Ising model on the flattened diamond lattice, with J₁, J₂, J₄, J₅ and J₆

The infinite flattened diamond lattice has sites (0,0,0), (1,1,1), repeated with periods (0,0,4), (2,0,2) and (0,2,2), with metric R² = 7x² + 7y² + z². Each site has a spin σ = ±1, and H = Σ J σᵢσⱼ, counting each pair once, with couplings labelled by symmetry class.

class | R² | example | pairs per site
1 | 15 | (0,0,0) to (1,1,1) | 2
2 | 16 | (0,0,0) to (0,0,4) | 1
4 | 32 | (0,0,0) to (2,0,2) | 4
5 | 39 | (0,0,0) to (1,1,5) | 2
6 | 56 | (0,0,0) to (2,2,0) | 2

Bound the ground-state energy per site, E₀, for (J₁, J₂, J₄, J₅, J₆) = (3, 3, 1, 2, 1), (3, 1, 2, 1, 1), (3, 1, 1, 3, −2) and (−8, 5, −4, 4, 5).

With spatial averages C = ⟨σᵢσⱼ⟩, the energy per site is E = 2J₁C₁ + J₂C₂ + 4J₄C₄ + 2J₅C₅ + 2J₆C₆. An inequality that holds in every state of a small cluster can be averaged over all the cluster's symmetry images. That makes it a linear constraint on these moments in any configuration, periodic or not. Below, a, b, c, … are the values on a cluster's sites, in order, and brackets give the classes of their pairs. Each step adds a constraint that the last optimum violates, and minimizes E again. The steps were picked from a wider search, with the final certificate known.

For (3, 3, 1, 2, 1), E = 6C₁ + 3C₂ + 4C₄ + 4C₅ + 2C₆. Term by term, E ≥ −19 at the moments (C₁, C₂, C₄, C₅, C₆) = (−1, −1, −1, −1, −1).
On the triangle a (0,0,−4), b (0,0,0), c (1,1,1) [bc in class 1; ab in 2; ac in 5], ⟨(a+b+c)²⟩ = 3 + 2C₁ + 2C₂ + 2C₅ ≥ 1, as the sum is odd, so L₁ = 1 + C₁ + C₂ + C₅ ≥ 0. It was −2 at the last optimum; now linear programming gives E ≥ −13 at (−1, 1, −1, −1, −1).
On the triangle a (0,0,0), b (1,1,1), c (2,0,2) [ab, bc in 1; ac in 4], (a+b+c)² ≥ 1 gives L₂ = 1 + 2C₁ + C₄ ≥ 0. It was −2; now E ≥ −10 at (0, 0, −1, −1, −1).
On (0,0,0), (2,2,0), (1,1,5) [ac, bc in 5; ab in 6], (a+b+c)² ≥ 1 gives L₃ = 1 + 2C₅ + C₆ ≥ 0. It was −2; now E ≥ −9 at (0, −1, −1, 0, −1).
On (0,0,0), (2,0,2), (0,0,4) [ac in 2; ab, bc in 4], (a+b+c)² ≥ 1 gives L₄ = 1 + C₂ + 2C₄ ≥ 0. It was −2; now E ≥ −7 at (−2/5, −3/5, −1/5, 0, −1).
On (0,0,0), (2,2,0), (1,1,1) [ac, bc in 1; ab in 6], (a+b+c)² ≥ 1 gives L₅ = 1 + 2C₁ + C₆ ≥ 0. It was −4/5; now E ≥ −19/3 at (−1/3, −1/3, −1/3, −1/3, −1/3).
On a (0,0,0), b (2,2,0), c (1,1,1), d (2,0,2), e (0,2,2) [ac, bc, cd, ce in 1; ad, ae, bd, be in 4; ab, de in 6], ⟨(a+b+c+d+e)²⟩ = 5 + 8C₁ + 8C₄ + 4C₆ ≥ 1, so L₆ = 1 + 2C₁ + 2C₄ + C₆ ≥ 0. It was −2/3; now E ≥ −11/2 at (−1/4, 0, −1/2, −3/4, 1/2).
The certificate is E + 11/2 = (5/2)L₁ + (1/2)L₂ + (3/4)L₃ + (1/2)L₄ + (5/4)L₆, in which no term is negative. From above, a search of periodic cells suggests σ = −1 only where x + y − 3z ≡ 0, 3, 7, 12 mod 16 (8-site cell). Per cell 10 of 16, 4 of 8, 24 of 32, 14 of 16 and 4 of 16 pairs are antiparallel, which matches the optimum, so E₀ = −11/2.
Relative to the ordering energy (a uniformly random configuration’s energy minus this one’s), 11/2, the gap went 245%, 136%, 82%, 64%, 27%, 15%, 0, and dropping one constraint reopens it to 45% (L₁), 3.0% (L₂), 15% (L₃), 9.1% (L₄) or 15% (L₆). For general couplings the multipliers are (J₁ + 2J₂ − 4J₄ − J₅ + 2J₆)/2 on L₁, (J₁ − 2J₂ + 4J₄ + 3J₅ − 6J₆)/2 on L₂, (4J₄ + 5J₅ − J₁ − 2J₂ − 2J₆)/4 on L₃, (4J₄ + J₅ − J₁ − 2J₆)/2 on L₄ and (J₁ + 2J₂ − 4J₄ − 5J₅ + 10J₆)/4 on L₆. Varying J₄ alone, the proof holds for 3/4 ≤ J₄ ≤ 9/4. Below 3/4 the structure is beaten by σ = −1 only where 2x + z ≡ 0, 1, 2, 7 mod 8 (8-site cell), with moments (0, −1, 0, 0, −1). Above 9/4 it is beaten by σ = −1 only where x + y − 5z ≡ 0, 4, 8, 13, 17, 21 mod 24 (12-site cell), with moments (−1/6, 1/3, −2/3, −5/6, 2/3).

For (3, 1, 2, 1, 1), E = 6C₁ + C₂ + 8C₄ + 2C₅ + 2C₆. With L₁ to L₆, E ≥ −7 at (0, 1, −1, −1, 1).
On the sites of L₁, (a−b+c)² ≥ 1 gives L₇ = 1 − C₁ − C₂ + C₅ ≥ 0. It was −1; now E ≥ −19/3 at (−1/6, 1/3, −2/3, −5/6, 2/3).
The certificate is E + 19/3 = 2L₂ + (2/3)L₃ + (5/3)L₄ + (4/3)L₆ + (2/3)L₇. Take σ = −1 only where x + y − 5z ≡ 0, 4, 8, 13, 17, 21 mod 24 (12-site cell). Per cell 14 of 24, 4 of 12, 40 of 48, 22 of 24 and 4 of 24 pairs are antiparallel, which matches the optimum, so E₀ = −19/3.
Relative to the ordering energy, 19/3, the gap went 11%, 0, and dropping one constraint reopens it to 11% (L₂), 4.2% (L₃), 26% (L₄), 42% (L₆) or 11% (L₇). The simpler choice of σ = −1 only where x + y − 3z ≡ 0, 3, 7, 12 mod 16 (8-site cell) has moments (−1/4, 0, −1/2, −3/4, 1/2), so the certificate's nonzero term is L₇ = 1/2, and it lies (2/3)·(1/2) = 1/3 above the lower bound.

For (3, 1, 1, 3, −2), E = 6C₁ + C₂ + 4C₄ + 6C₅ − 4C₆. With L₁ to L₇, E ≥ −67/5 at (−1/5, 1/5, −3/5, −1, 1).
The certificate is E + 67/5 = (2/5)L₁ + (14/5)L₂ + (3/5)L₄ + (28/5)(1 + C₅) + 4(1 − C₆). Take σ = −1 only where z ≡ 0, 1, 4, 7, 8 mod 10 (10-site cell). Per cell 12 of 20, 4 of 10, 32 of 40, 20 of 20 and 0 of 20 pairs are antiparallel, which matches the optimum, so E₀ = −67/5.
Relative to the ordering energy, 67/5, dropping one constraint reopens the gap to 4.5% (L₁), 12% (L₂) or 4.5% (L₄). For general couplings the multipliers are (2J₁ + 4J₂ − 8J₄)/5 on L₁, (4J₁ − 2J₂ + 4J₄)/5 on L₂, (J₂ + 8J₄ − 2J₁)/5 on L₄, (8J₄ + 10J₅ − 2J₁ − 4J₂)/5 on (1 + C₅) and −2J₆ on (1 − C₆). Varying J₄ alone, the proof holds for 5/8 ≤ J₄ ≤ 5/4. Below 5/8 the structure is beaten by σ = −1 only where x ≡ 1 mod 2 (2-site cell), with moments (−1, 1, 1, −1, 1).

For (−8, 5, −4, 4, 5), E = −16C₁ + 5C₂ − 16C₄ + 8C₅ + 10C₆. With L₁ to L₇, E ≥ −47 at (1, −1, 1, 0, −1).
On the sites of L₅, (a+b−c)² ≥ 1 gives L₈ = 1 − 2C₁ + C₆ ≥ 0. It was −2; now E ≥ −35 at (1, −1, 1, −1, 1).
On the sites of L₄, (a−b+c)² ≥ 1 gives L₉ = 1 + C₂ − 2C₄ ≥ 0. It was −2; now E ≥ −21 at (0, 1, 1, 0, −1).
On (2,−2,0), (0,0,0), (2,0,2) [ac, bc in 4; ab in 6], (a+b−c)² ≥ 1 gives L₁₀ = 1 − 2C₄ + C₆ ≥ 0. It was −2; now E ≥ −20 at (1/2, 0, 1/2, −1/2, 0).
On a (0,0,0), b (2,2,0), c (2,0,2), d (0,2,2), e (0,0,4), f (1,1,5), add these lines, whose means follow the arrows:
  −ef → −C₁
  ae → C₂
  −(ac + ad + bc + bd + ce + de) → −6C₄
  bf → C₅
  ab + cd → 2C₆
Over 2⁶ states the least sum is −3, so L₁₁ = 3 − C₁ + C₂ − 6C₄ + C₅ + 2C₆ ≥ 0. It was −1; now E ≥ −59/3 at (2/3, −1/3, 1/3, −2/3, 1/3).
The certificate is E + 59/3 = (8/3)L₃ + (7/3)L₇ + (20/3)L₈ + 7L₉ + (1/3)L₁₁. Take σ = −1 only where x − z ≡ 0, 2, 4 mod 12 (12-site cell). Per cell 4 of 24, 8 of 12, 16 of 48, 20 of 24 and 8 of 24 pairs are antiparallel, which matches the optimum, so E₀ = −59/3.
Relative to the ordering energy, 59/3, the gap went 139%, 78%, 6.8%, 1.7%, 0, and dropping one constraint reopens it to 11% (L₃), 12% (L₇), 41% (L₈), 24% (L₉) or 1.7% (L₁₁). As C₁ = 2/3 + (1/12)L₃ − (1/3)L₇ − (5/12)L₈ − (1/2)L₉ + (1/6)L₁₁, any configuration within ε of E₀ has 2/3 − (1/7)ε ≤ C₁ ≤ 2/3 + (1/2)ε.

The searches whose results were kept took 1 s.